Temple's bound with a proved gap for a 13-site piece of the square lattice in the Hubbard model

The sites, with one orbital each, lie on a square grid:

         1   2
 3   4   5   6   7   8
 9  10          11  12  13

The 15 nearest-neighbour bonds are 1–2, 3–4–5–6–7–8, 9–10, 11–12–13, 1–5, 2–6, 3–9, 4–10, 7–11 and 8–12. The Hamiltonian is H = −Σ tᵢⱼhᵢⱼ + U Σ nᵢ↑nᵢ↓, where hᵢⱼ = Σσ (c†ᵢσ cⱼσ + h.c.) hops along a bond. The hopping tᵢⱼ is −0.2 on the diagonals 1–4, 1–6, 2–5, 2–7, 3–10, 4–9, 5–10, 6–11, 7–12, 8–11 and 8–13, and 1 on the other bonds, with U = 2.

With five electrons and total spin 1/2, this finite lattice model has 13,013 multiplets, with energies E₀ ≤ E₁ ≤ …. We bound E₀ from both sides, using only products of the Hamiltonian with vectors.

Bounds are rounded outwards: lower ones (including Temple's ρ) down, and upper ones (the mean energies) up. Differences and percentages come from the printed numbers.

Temple's inequality says that a state with mean energy m and variance σ² gives E₀ ≥ m − σ²/(ρ − m), provided that m < ρ ≤ E₁. It follows from ⟨(H − E₀)(H − ρ)⟩ ≥ 0. A Ritz value for E₁ is an upper bound, so it can't serve as ρ. But the repulsion is positive, so no level Eⱼ falls as U grows, and at U = 0 all are known. The one-electron levels are −2.1593, −1.9176, −1.7088, −1.0035, −0.7024, −0.2164, −0.1999, −0.1857, 0.2295, 0.7268, 1.8958, 2.4127 and 2.8288. Listing their occupations from the lowest up, the free doublets begin:

level | occupations | energy
E₀ | 221 | −9.8626
E₁ | 212 | −9.6538
E₂ | 122 | −9.4121
E₃ | 2201 | −9.1573
E₄–E₅ | 2111 | −8.9485

The free E₁ gives ρ = −9.654, but at U = 2 the best trial state has m = −9.1344002, which is above it. So start from E₄ ≥ −8.949 and raise U in steps, with the start and the steps planned from the numerical low spectrum up to the final U. Eⱼ ≥ x means that at most j levels lie below x, so finding i of them in a window under x leaves at most j − i below the window, there and at all larger U. Residuals verify each value to 10⁻⁴ (0.2 s in all, without the planning).

U | known | eigenvalues found below that | conclusion
0.4 | E₄ ≥ −8.949 | −8.9632 | E₃ ≥ −8.964
1.1 | E₃ ≥ −8.964 | −8.9825 | E₂ ≥ −8.983
1.8 | E₂ ≥ −8.983 | −8.9958 | E₁ ≥ −8.996

So ρ = −8.996 is valid at U = 2, whereas such a chain from E₂ or E₃ is estimated to end near −9.43 or −9.19. The trial states are Lanczos vectors grown from the free ground doublet, which has Σ⟨nᵢ↑nᵢ↓⟩ = 0.0129 + 0.0123 + 0.0305 + 0.0770 + 0.0669 + 0.0604 + 0.0631 + 0.0345 + 0.0190 + 0.0227 + 0.0373 + 0.0713 + 0.0026 = 0.5105, and so m ≈ −9.8626 + 2×0.5105. The tridiagonal matrix begins with −8.84, −2.62, −1.69, 3.00, −0.13 on its diagonal and 1.22, 2.81, 3.87, 5.28 beside it. Lehmann's bound is Temple's for the vector of the same Krylov space that makes it highest. Widths are shares of the 0.293 that m gains in all.

Lanczos steps | m ≥ E₀ | σ² | ρ − m | Temple | width | Lehmann | width
0 | −8.841 | 1.49 | −0.155 | no bound | – | no bound | –
1 | −9.0715 | 0.273 | 0.0755 | −12.7 | 1238% | −12.4 | 1136%
2 | −9.1149 | 0.1025 | 0.1189 | −9.98 | 295% | −9.74 | 213%
3 | −9.1254 | 0.0298 | 0.1294 | −9.36 | 80% | −9.29 | 56%
4 | −9.130 | 0.0171 | 0.134 | −9.26 | 44% | −9.201 | 24%
6 | −9.133 | 0.00293 | 0.137 | −9.155 | 7.5% | −9.146 | 4.4%
8 | −9.1341 | 0.000705 | 0.1381 | −9.1393 | 1.8% | −9.1367 | 0.89%
10 | −9.13428 | 0.000230 | 0.13828 | −9.1360 | 0.59% | −9.13501 | 0.25%
12 | −9.13434 | 0.000121 | 0.13834 | −9.13522 | 0.30% | −9.13462 | 0.096%
15 | −9.134380 | 0.000042 | 0.138380 | −9.13469 | 0.11% | −9.134462 | 0.028%
20 | −9.1344002 | 0.0000105 | 0.1384002 | −9.134477 | 0.026% | −9.134415 | 0.0051%

Taking E₀ ≈ −9.1344002, after three steps the upper bound is off by 0.0090 and Temple's by 0.23. The inequality allows the admixed states to sit at ρ, 0.138 above E₀, while their typical excitation energy σ²/(m − E₀) is 0.0298/0.0090 ≈ 3.3. The numerical E₁ ≈ −8.946 in place of ρ would narrow Temple's last bracket by a factor of 1.36. Temple's last bound is −9.134477, and Lehmann's best gives −9.134415 ≤ E₀ ≤ −9.1344002. This doublet is nondegenerate, with the next at least 0.1384002 higher.